Ground state of a quantum tree with two Dirichlet ends

The wires are AC, AD, BE, DF, DG, GH, BO, HO of length 1; AB, GI, HJ of length 3. On each, the Hamiltonian is −d²/dx². At an end marked O, ψ = 0. At the vertices A to J, ψ is continuous and its outgoing slopes add up to zero. Bound the lowest level λ₁.

Bounds are rounded outwards (lower ones down, upper ones up), and the tabulated energies are rounded up. Gaps come from the printed bounds.

The total length is 17, and cutting AC, BE, DF, GI or HJ would isolate a part from O, so rearrangement onto an interval with one free end gives λ₁ ≥ π²/1156 ≥ 0.00853.

The torsion function w solves −w″ = 1. Its vertex values, named after the vertices, obey Σ(own − neighbour's)/ℓ = Σℓ/2, summed over a vertex's wires, of lengths ℓ:

14A − 2B − 6C − 6D = 15
−2A + 14B − 6E = 15
−2A + 2C = 1
−2A + 6D − 2F − 2G = 3
−2B + 2E = 1
−2D + 2F = 1
−6D + 14G − 6H − 2I = 15
−6G + 14H − 2J = 15
−2G + 2I = 9
−2H + 2J = 9

So (A, B, C, D, E, F, G, H, I, J) = (132, 51, 136, 135, 55, 139, 122, 77, 158, 113)/8.

wire | ℓ | w, with x from the first end | maximum | ∫w | ∫w²
AB | 3 | 33/2 − 15x/8 − x²/2 | 33/2 at A | 585/16 | 471.6
AC | 1 | 33/2 + x − x²/2 | 17 at C | 101/6 | 283.4
AD | 1 | 33/2 + 7x/8 − x²/2 | 16.88 at x = 7/8 | 805/48 | 281.3
BE | 1 | 51/8 + x − x²/2 | 55/8 at E | 161/24 | 45.0
DF | 1 | 135/8 + x − x²/2 | 139/8 at F | 413/24 | 296.1
DG | 1 | 135/8 − 9x/8 − x²/2 | 135/8 at D | 775/48 | 260.9
GH | 1 | 61/4 − 41x/8 − x²/2 | 61/4 at G | 601/48 | 159.4
GI | 3 | 61/4 + 3x − x²/2 | 79/4 at I | 219/4 | 1004.6
HJ | 3 | 77/8 + 3x − x²/2 | 113/8 at J | 303/8 | 483.6
BO | 1 | 51/8 − 47x/8 − x²/2 | 51/8 at B | 157/48 | 14.1
HO | 1 | 77/8 − 73x/8 − x²/2 | 77/8 at H | 235/48 | 31.7

For a positive function, the least value of −w″/w is a lower bound (Barta), so λ₁ ≥ 1/max w ≥ 0.05063. As a trial state, w gives λ₁ ≤ ∫w/∫w² ≈ 223.54/3331.7, at most 0.06710.

Grounding one more vertex (ψ = 0 there) gives a lowest level of at most λ₂. The new torsion function peaks at 23/2 for A, 251/14 for B, 169/12 for C, 17/2 for D, 113/6 for E, 561/46 for F, 41/6 for G, 23/2 for H, 227/18 for I and 17.02 for J. With G grounded it has A = 19/3, B = 23/6, C = 41/6, D = 25/6, E = 13/3, F = 14/3, H = 2, I = 9/2, J = 13/2 and peaks at C, so Barta gives λ₂ ≥ 0.146.

With more digits, the energy of w is 223.542/3331.66 ≈ 0.067096, and its variance is 17/3331.66 − 0.067096² ≈ 0.0006007. Temple's bound is 0.067096 − 0.0006007/(0.146 − 0.067096), so λ₁ ≥ 0.05948, above Barta's 0.05063. Each further step solves −v″ = w and replaces w by v. The table gives its energy and variance, and Temple's bound both with λ₂ ≥ 0.146 and with λ₂ ≥ 0.194, which an exact count of levels proves.

step | upper | variance | lower, with 0.146 | with 0.194 | smaller gap/upper | time so far
1 | 0.06710 | 0.000601 | 0.05948 | 0.06236 | 7.1% | <1 ms
2 | 0.06604824 | 1.142×10⁻⁵ | 0.065905 | 0.065958 | 0.14% | 2 ms
3 | 0.06599483 | 7.4×10⁻⁷ | 0.0659855 | 0.0659890 | 0.0088% | 3 ms
4 | 0.06599079 | 5.9×10⁻⁸ | 0.06599005 | 0.06599032 | 0.00071% | 5 ms